The C2–C8 spin correlation in o-xylylene from density matrices under an energy cap

o-Xylylene, C₈H₈, is the planar ring C(CH₂)–C(CH₂)–CH–CH–CH–CH, numbered 1 to 6 in that order, with C7 on C1 and C8 on C2. The ring atoms lie on a circle in the yz plane, with z pointing from its centre to the middle of C1–C2 and numbers increasing from +z towards +y, and outside bonds are radial (120° angles within substituents). Its bonds, and their symmetric copies, are C1–C2 = 1.52, C2–C3 = 1.46, C3–C4 = 1.36, C4–C5 = 1.45, C1–C7 = 1.36 and C–H = 1.09 Å. Ĥ is the Coulomb Hamiltonian of 8 π electrons (48 more are frozen) in 8 orbitals: π₁² π₂² π₃² π₄² of Hartree–Fock (RHF) in cc-pVDZ, and the 4 virtual π combinations closest to the STO-3G space. Its rounded integrals define a finite-basis problem, not the continuum one. Energies are in mEh, with totals counted from E(RHF) = −307.559 Eh. The Fock levels are π₁ −504 (18% each on C1 and C2), π₂ −387 (19% each on C3 and C6), π₃ −386 (21% each on C4 and C5), π₄ −261 (22% each on C7 and C8), π₅ 143 (21% each on C7 and C8), π₆ 299 (20% each on C3 and C6), π₇ 301 (21% each on C4 and C5) and π₈ 472 (19% each on C1 and C2). Percentages are uncertified weights of orbitals on atoms and, below, of vectors in excitations i → a of the RHF determinant (only the largest are listed).

ψ is the lowest of 900 ¹A₁ states (in C₂v), and A is the C2–C8 spin correlation, the scalar product of the π spins on the two atoms, averaged over its C₂v images. Operators are projected on these states. Atomic orbitals are the valence STO-3G functions, projected on the active orbitals and Löwdin-orthogonalized. Enclose ⟨A⟩ in ψ by semidefinite programs over the 580 elements of the one- and two-electron density matrices, given the electron number N, the spin S and an upper bound U on the energy. Bounds are rounded outwards. Widths are taken from the printed bounds; other table entries, intermediate steps and diagnostics use unrounded values.

On the ¹A₁ states, verified factorizations give A₋ = −0.75 ≤ A ≤ A₊ = 0.25. Every state has ⟨O†O⟩ ≥ 0 for O ~ aa (D), a†a† (Q) and a†a (G), and ⟨O†O + OO†⟩ ≥ 0 for aaa (T1) and a†aa (T2). For O ~ a†a that keep its spin and spatial symmetry, the eigenstate ψ also obeys 12 Brillouin equations ⟨[Ĥ, O]⟩ = 0 (B) and, being the lowest, stability, ⟨[O†, [Ĥ, O]]⟩ ≥ 0 (St). So ⟨A⟩ lies between the extremes of A over all density matrices that pass these tests and have ⟨Ĥ⟩ ≤ U; no gap is needed. With U = −103.37, from full CI, verified dual solutions give these intervals, whose widths are in units of 0.122, the distance from RHF's −0.306 to the uncertified true −0.428:
conditions | largest block | seconds | energy ≥ | ⟨A⟩ | width
D and occupations ≤ 2 | 20 | 0.39 | −2067 | [−2.28, 0.99] | 27
DQ | 20 | 0.57 | −850 | [−1.28, 0.51] | 15
DQG | 32 | 1.5 | −115 | [−0.50, −0.33] | 1.4
DQG + B | 32 | 1.4 | −115 | [−0.49, −0.34] | 1.2
DQG + T1 + T2 | 256 | 64 | −103.71 | [−0.442, −0.412] | 0.25
DQG + T1 + T2 + B | 256 | 67 | −103.71 | [−0.440, −0.415] | 0.20

B removes 12% of the DQG width. It cannot raise the energy bound, since the relaxed set is closed under orbital rotations. T1 and T2 take the distance from that bound to U from 11.63 to 0.34, for which a square-root law predicts a width of 0.17×√(0.34/11.63) ≈ 0.029; it is 0.03. Keeping occupations between 0 and 2, DQG + B gives [−0.50, −0.32] without D, [−0.49, −0.33] without Q and [−1.28, 0.51] without G.

On states of this N and S, with the squares O†O sorted by O's spin, the DQG certificates read, with rounded multipliers, A + 0.50 ⪰ 0.00317(U − Ĥ) + squares, whose mean in ψ includes 43% from singlet G, 37% from triplet G and 10% from singlet D; and −0.33 − A ⪰ 0.00436(U − Ĥ) + squares, whose mean in ψ includes 34% from singlet G, 24% from triplet G and 14% from singlet D. DQG's extreme one-electron density matrices (uncertified) differ most in:
element | at the minimum | in ψ | at the maximum
π₁–π₅ | 0.060 | 0.002 | −0.112
π₄–π₈ | 0.060 | 0.004 | −0.099
π₄–π₇ | 0.055 | 0.017 | −0.101
π₃–π₅ | 0.050 | 0.018 | −0.102
The minimum has |⟨[Ĥ, O]⟩| = 60 for the rotation of π₄ into π₈, and a violated doublet T2 condition, led by a†(π₆) a(π₇) a(π₄). The maximum has |⟨[Ĥ, O]⟩| = 57 for the rotation of π₄ into π₈, and a violated doublet T2 condition, led by a†(π₇) a(π₆) a(π₄).

Looser caps give these intervals, beside the extremes over genuine states under the same cap:
cap U | all ¹A₁ states (uncertified) | DQG | DQG + B | DQG + B + St
none | – | [A₋, A₊] | [A₋, A₊] | [A₋, A₊]
0 (RHF) | [−0.63, −0.10] | [−0.64, −0.06] | [−0.62, −0.09] | [−0.62, −0.09]
−93.8 (CISD) | [−0.50, −0.35] | [−0.53, −0.29] | [−0.51, −0.31] | [−0.51, −0.31]
−103.37 (full CI) | [−0.4302, −0.4260] | [−0.50, −0.33] | [−0.49, −0.34] | [−0.49, −0.34]

The RHF value, −0.3061, is first excluded by DQG, and DQG + T1 + T2 + B proves that correlation in this space lowers ⟨A⟩ by 0.108 to 0.134. ⟨A⟩ is negative, as DQG is the first to prove. Since separable states of two orbitals cannot go below −1/4, these two are entangled.